Stretching zero-point energy of chloromethanol

Consider the 5 bonds of chloromethanol (SMILES OCCl), with the dihedral Cl–C–O–H near 65°, leaving out all other motion: 1 is C–Cl (1.839 Å, a = 1.69 Å⁻¹); 2 is C–O (1.369 Å, a = 2.06 Å⁻¹); 3 is C–H (1.097 Å, a = 1.94 Å⁻¹); 4 is C–H (1.102 Å, a = 1.99 Å⁻¹); 5 is O–H (0.968 Å, a = 2.35 Å⁻¹). With Δrᵢ a bond's extension and aᵢ its Morse parameter, let xᵢ = aᵢΔrᵢ ∈ ℝ, pᵢ = −i∂/∂xᵢ and yᵢ = 1 − exp(−xᵢ). Wilson's kinetic matrix and B3LYP/def2-SVP force constants, rounded and without couplings under 0.4%, give symmetric matrices g and f. In cm⁻¹, H = p·gp + y·fy, with

p·gp = 5.39p₁² + 10.4p₂² + 68.2p₃² + 71.8p₄² + 98.2p₅² − 3.9p₁p₂ − 2.5p₁p₃ − 2.3p₁p₄ − 3.5p₂p₃ − 4.7p₂p₄ − 3.3p₂p₅ − 3.8p₃p₄,
y·fy = 22700y₁² + 38300y₂² + 36500y₃² + 33000y₄² + 37000y₅² + 10000y₁y₂ + 980y₁y₃ + 1400y₁y₄ − 430y₁y₅ + 2300y₂y₃ + 2800y₂y₄ + 390y₂y₅ + 430y₃y₄ − 320y₃y₅.

Bound its lowest eigenvalue E. All claims are about this model, not about experiment.

Bounds, including any figure marked "at least", are rounded outwards (lower ones down, upper ones up); within lower bounds, ε and d·η/2 are rounded up, and the bonds' energies down. The percentages below come from the printed numbers.

Uncoupled, each bond would be a Morse oscillator with energy √(gᵢᵢfᵢᵢ) − gᵢᵢ/4, in all 348.442 + 628.526 + 1560.702 + 1521.336 + 1881.598 = 5940.604. Since |2gᵢⱼpᵢpⱼ| ≤ ε(gᵢᵢpᵢ² + gⱼⱼpⱼ²) for ε = |gᵢⱼ|/√(gᵢᵢgⱼⱼ), and likewise for f, paying for the cross terms leaves the shares (0.614, 0.535, 0.84, 0.827, 0.948) of the gᵢᵢ and (0.778, 0.753, 0.939, 0.927, 0.981) of the fᵢᵢ. So E ≥ 240.93 + 399.19 + 1386.91 + 1332.91 + 1814.93 = 5174.87, and with one quantum in bond 1 the next level is at least 5651.76.

Completing a square with any vector field F(x) gives p·gp ≥ div F − F·g⁻¹F. Take F = N(y − η) for a matrix N with diagonal d, so that div F = Σdᵢ(1 − yᵢ), and put η = f⁻¹d/2. What remains is a quadratic form, and

E ≥ tr N − d·η/2 whenever f − Nᵀg⁻¹N ⪰ 0.

For N = diag(272.9, 514, 1501.3, 1464, 1867.2) that matrix has the pivots 7650, 10400, 2430, 1100, 2.49, and E ≥ 5619.4 − 56.60. The choice N = √(gf) makes the matrix vanish. Its trace is half the sum of the harmonic frequencies 670.1, 1235.0, 3061.9, 3166.6, 3812.6, which before their rounding is at least 5973.16. It has d = (333.97, 618.79, 1576.68, 1537.78, 1905.95) and η = (0.00516, 0.00580, 0.0213, 0.0228, 0.0258), whose unrounded values give d·η/2 ≤ 61.64.

From above, take the product of exp(−bᵢ(1 − mᵢ)xᵢ + bᵢyᵢ), with b = (64.9, 60.69, 23.13, 21.44, 19.41) and means ⟨y⟩ = m = (0.00548, 0.00592, 0.0213, 0.0228, 0.0259). Its energy is 2940.09 (kinetic) + 2940.28 (variances) + 61.87 (m·fm). Ritz's method multiplies it by polynomials in y. Each distance below is to the best opposite bound, 5911.52 or 5911.64, relative to the anharmonic correction 61.64.

method | bound | distance | time
N diagonal | ≥ 5562.80 | 566% | 30 ms
N on bonds that meet (19 entries) | ≥ 5903.7 | 13% | 40 ms
N full (25 entries) | ≥ 5911.52 | 0.19% | 10 ms
degree 0 (1 function) | ≤ 5942.3 | 50% | 40 ms
degree 2 (21 functions) | ≤ 5912.8 | 2.1% | 40 ms
degree 4 (126 functions) | ≤ 5911.68 | 0.26% | 50 ms
degree 6 (462 functions) | ≤ 5911.64 | 0.19% | 50 ms
degree 8 (1287 functions) | ≤ 5911.64 | 0.19% | 70 ms

Temple's inequality cannot start, since 5651.76 is 260 below the trial energy. So 5911.52 ≤ E ≤ 5911.64 for chloromethanol, and the uncoupled value is too high by at least 28.

Forcing some entries of N to zero, and maximizing its trace again, shows what the 5 kinds of pair with the largest |NᵢⱼNⱼᵢ| are worth; the loss is the fall in the lower bound. Couplings are relative to the geometric mean of the diagonal, and the correlation of the y's is the Ritz state's.

pairs | bonds | in g | in f | correlation | loss
(2,5) | C–O, O–H | −0.052 | 0.005 | −0.025 | 34
(1,2) | C–Cl, C–O | −0.260 | 0.170 | −0.208 | 50
(3,4) | C–H, C–H | −0.027 | 0.006 | −0.016 | 33
(1,4) | C–Cl, C–H | −0.058 | 0.026 | −0.030 | 22
(1,3) | C–Cl, C–H | −0.065 | 0.017 | −0.030 | 31

For other masses, recalculate the full N, and the Ritz value at degree 8 with b and m adapted to the new g. A deuteron on bond 3 makes g₃₃ = 36.75 and 5497.68 ≤ E ≤ 5497.80. A deuteron on bond 4 makes g₄₄ = 38.71 and 5507.93 ≤ E ≤ 5508.06. A deuteron on bond 5 makes g₅₅ = 52.05 and 5404.20 ≤ E ≤ 5404.32. In this model deuterium therefore prefers bond 5 (O–H), by at least 93 cm⁻¹.

Gaps and ratios use the printed bounds unless stated. Intermediate decimals and uncertified values are each rounded from full precision. The final lower bound is that of the full N, kept to eight decimals.